Weighted clusters for the spin-1/2 ring-exchange model on a five-coordinated trigonal net, J = (1, 1, 1), K = 0.05

Spins 1/2 sit on an infinite five-coordinated trigonal net. Its 3D cell has six sites (A1 to A6), and A4(1,0,1) is A4 shifted by (1,0,1) cells. Each cell's 15 bonds form three symmetry classes:
class 1, J₁ = 1: A1–A4(1,0,1), A2–A6(1,1,−1), A3–A5(0,1,1) (making dimers)
class 2, J₂ = 1: A1–A1(0,0,1), A2–A2(0,0,1), A3–A3(0,0,1), A4–A4(0,0,1), A5–A5(0,0,1), A6–A6(0,0,1) (making chains)
class 3, J₃ = 1: A1–A2, A1–A5, A2–A3, A3–A4, A4–A6, A5–A6 (making hexagons)
H = Σ J Sᵢ·Sⱼ + K Σ R counts each bond once, with K = 0.05 and ħ = 1. Each cell has a term R on the rings A1–A1(0,0,1)–A2(0,0,1)–A2, A1–A1(0,0,1)–A5(0,0,1)–A5, A2–A2(0,0,1)–A3(0,0,1)–A3, A3–A3(0,0,1)–A4(0,0,1)–A4, A4–A4(0,0,1)–A6(0,0,1)–A6 and A5–A5(0,0,1)–A6(0,0,1)–A6. It is the cyclic permutation of the four spins plus its inverse. Bound the ground-state energy per site, e.

Bounds are rounded outwards (lower ones down, upper ones up). Unless stated otherwise, gaps and percentages come from the printed numbers.

Let c₁, c₂, c₃ be the means of ⟨S·S⟩ over each class and r that of ⟨R⟩ over the rings. Then e = 0.5 c₁ + c₂ + c₃ + 0.05 r. One bond has S·S = −3/4, 1/4 at total spin 0, 1, with levels −0.75, 0.25. R lies between −2 and 2. Term by term, e ≥ −(5/2) × 0.75 − 0.1 = −1.9750.

Any state bounds e from above. These repeat a unit along the given cell vectors, perhaps with commuting or disjoint gates on top, so that interval arithmetic can evaluate them on the infinite lattice.
optimized unit | repeated by | e ≤
24 unentangled spins | (1,2,0) (1,0,1) (0,0,2) | −0.5707
two 12-site clusters | (1,2,0) (1,0,1) (0,0,2) | −0.6593
two 12-site clusters joined by six 4-site gates | (1,2,0) (1,0,1) (0,0,2) | −0.7001

For Anderson's cluster bound, spread one cell's total couplings, 3 for c₁, 6 for c₂, 6 for c₃ and 0.3 for r, over the matching terms in a cluster, to make an operator W. Averaged over its symmetry copies, ⟨W⟩ = 6e in the ground state, so e ≥ λ/6 for its lowest eigenvalue λ. The weights can be tuned, and other terms added with weights that cancel over equivalent places, since neither changes that average. These are five of 38 clusters tried with tuned weights, each the best trade-off of bound and simplicity in its size range, except IV, picked as a weaker contrast:
I, A1 with its five neighbours and two further sites: A1, A1(0,0,−1), A1(0,0,1), A4(1,0,1), A2, A5, A2(0,0,1), A5(0,0,1)
II, A1 with its five neighbours and four further sites: A1, A1(0,0,−1), A1(0,0,1), A4(1,0,1), A2, A5, A2(0,0,1), A5(0,0,1), A2(0,0,−1), A5(0,0,−1)
III, a square with nine of its twelve neighbours: A1, A1(0,0,−1), A4(1,0,0), A4(1,0,1), A4(1,0,−1), A1(0,0,−2), A1(0,0,1), A2, A5, A2(0,0,−1), A5(0,0,−1), A3(1,0,0), A6(1,0,0)
IV, A1 with its five neighbours and seven further sites: A1, A1(0,0,−1), A1(0,0,1), A4(1,0,1), A4(1,0,2), A2, A5, A1(0,0,−2), A2(0,0,1), A5(0,0,1), A2(0,0,−1), A5(0,0,−1), A1(0,0,2)
V, a square with its twelve neighbours: A1, A1(0,0,−1), A4(1,0,0), A4(1,0,1), A1(0,0,1), A4(1,0,−1), A1(0,0,−2), A4(1,0,2), A2, A5, A3(1,0,0), A6(1,0,0), A2(0,0,−1), A5(0,0,−1), A3(1,0,1), A6(1,0,1)

The table has certified lower bounds on e, with the number of free weights in brackets. The gap is from a row's best bound to the best trial state's energy, relative to 0.7126, that state's depth below the infinite-temperature energy 0.0125.
cluster | sites | bonds by class | equal weights | tuned weights | added pair terms | added four-site terms | gap | seconds
I | 8 | 1+4+4 | −0.9860 | −0.8703 (3) | −0.8702 (5) | −0.8697 (7) | 24% | 0.3
II | 10 | 1+6+6 | −1.0485 | −0.8680 (6) | −0.8675 (12) | −0.8672 (52) | 23% | 2
III | 13 | 3+7+6 | −0.9164 | −0.8488 (9) | −0.8402 (27) | not run | 20% | 4
IV | 13 | 2+9+6 | −0.9231 | −0.8532 (10) | −0.8383 (28) | not run | 19% | 5
V | 16 | 4+10+8 | −0.9427 | −0.8413 (5) | −0.8365 (14) | not run | 19% | 27
On V, tuned weights close 42% of the gap from −0.9427 and added pair terms 2.0%.

Number the sites of V from 1 to 16. Each row's terms share its weight evenly.
for | terms | equal weight | mean in a ground state of that W | tuned weight
c₁ | 1–4, 2–3 | 1.5 | −0.332 | 2.9
c₁ | 5–8, 6–7 | 1.5 | −0.620 | 0.1
c₂ | 1–2, 3–4 | 1.2 | −0.220 | 3.1
c₂ | 1–5, 3–6 | 1.2 | −0.283 | 1.2
c₂ | 2–7, 4–8 | 1.2 | −0.283 | 1.2
c₂ | 9–13, 10–14, 11–15, 12–16 | 2.4 | −0.520 | 0.5
c₃ | 1–9, 1–10, 3–11, 3–12 | 3 | −0.353 | 3
c₃ | 2–13, 2–14, 4–15, 4–16 | 3 | −0.353 | 3
r | 2–1–9–13, 2–1–10–14, 3–4–16–12, 11–15–4–3 | 0.3 | 0.260 | 0.3
Equal weights let c₂ be −0.520 on 9–13 but −0.220 on the equivalent 1–2. Tuning gives these two terms the weights 0.13 and 1.6, and both means become −0.332 in a mixture of the tuned W's lowest states. For total Sᶻ = 0, 1, 2, 3, 4, W's lowest levels are −5.0484, −4.9913, −4.8746, −4.6917, −4.4268, and no other sector goes below the least of them. With these rounded weights, interval Cholesky factorization proves W ≥ −5.0484, so e ≥ −0.8414. The table's −0.8413 comes from a separate certificate, with the weights tuned to seven decimals.

That optimum still tells apart operators that the lattice makes equivalent. Added terms equalize the sets (a) and (b) in turn, each the best of up to four tried, using two of the nine further free weights.
set | added terms | mean just before its turn | weight
(a) | S·S on 1–11, 1–12, 3–9, 3–10 | −0.213 | 0.4
(a) | S·S on 5–15, 5–16, 6–13, 6–14 | −0.295 | −0.4
(b) | S·S on 2–15, 2–16, 4–13, 4–14 | −0.213 | 0.4
(b) | S·S on 7–11, 7–12, 8–9, 8–10 | −0.288 | −0.4
The nine earlier weights are now 2.9, 0.1, 3, 1.3, 1.3, 0.4, 3, 3, 0.3. With this rounding, W ≥ −5.0200, so e ≥ −0.8367, a gain of 0.0047. With unrounded weights, the two steps bring 52% and 48% of the gain. The table's −0.8365 comes from a separate certificate, with all 14 free weights tuned to seven decimals.

The best lower bound is the table's entry for V with added pair terms, whose certificate isn't printed. So −0.8365 ≤ e ≤ −0.7001, which is 0.1294 to 0.2658 below the unentangled state's −0.5707. Diagonalizing 18 sites with periods (1,0,1) (0,1,1) (0,0,3) gives an uncertified −0.7178.
uncertified mean | optimum of cluster V | best trial state | difference × coefficient in e
c₁ | −0.3346 | −0.2432 | 0.0457
c₂ | −0.3321 | −0.2992 | 0.0329
c₃ | −0.3384 | −0.2849 | 0.0535
r | 0.0283 | 0.1094 | 0.0041
The last column adds up to 0.1362, which differs from cluster V's gap of 0.1364 owing to rounding.

Retuning cluster III, without added terms, at other values of K gives these bounds, beside its uncertified means:
K | e ≥ | c₁ | c₂ | c₃ | r
−0.55 | −1.3387 | −0.21 | −0.28 | −0.20 | 1.38
−0.35 | −1.1042 | −0.22 | −0.32 | −0.32 | 1.00
−0.15 | −0.9324 | −0.28 | −0.34 | −0.35 | 0.70
0.25 | −0.9672 | −0.32 | −0.25 | −0.29 | −1.07
0.45 | −1.2384 | −0.18 | −0.17 | −0.25 | −1.61
0.85 | −1.9719 | −0.09 | −0.12 | −0.20 | −1.89
Used as a trial state at another K, the original ground state has energy e + (r)(K − 0.05), which can't be below that row's bound. Since e ≤ −0.7001, K = 0.25 gives r ≥ (−0.9672 + 0.7001)/0.2 ≥ −1.336 and K = −0.35 gives r ≤ (−1.1042 + 0.7001)/(−0.4) ≤ 1.011.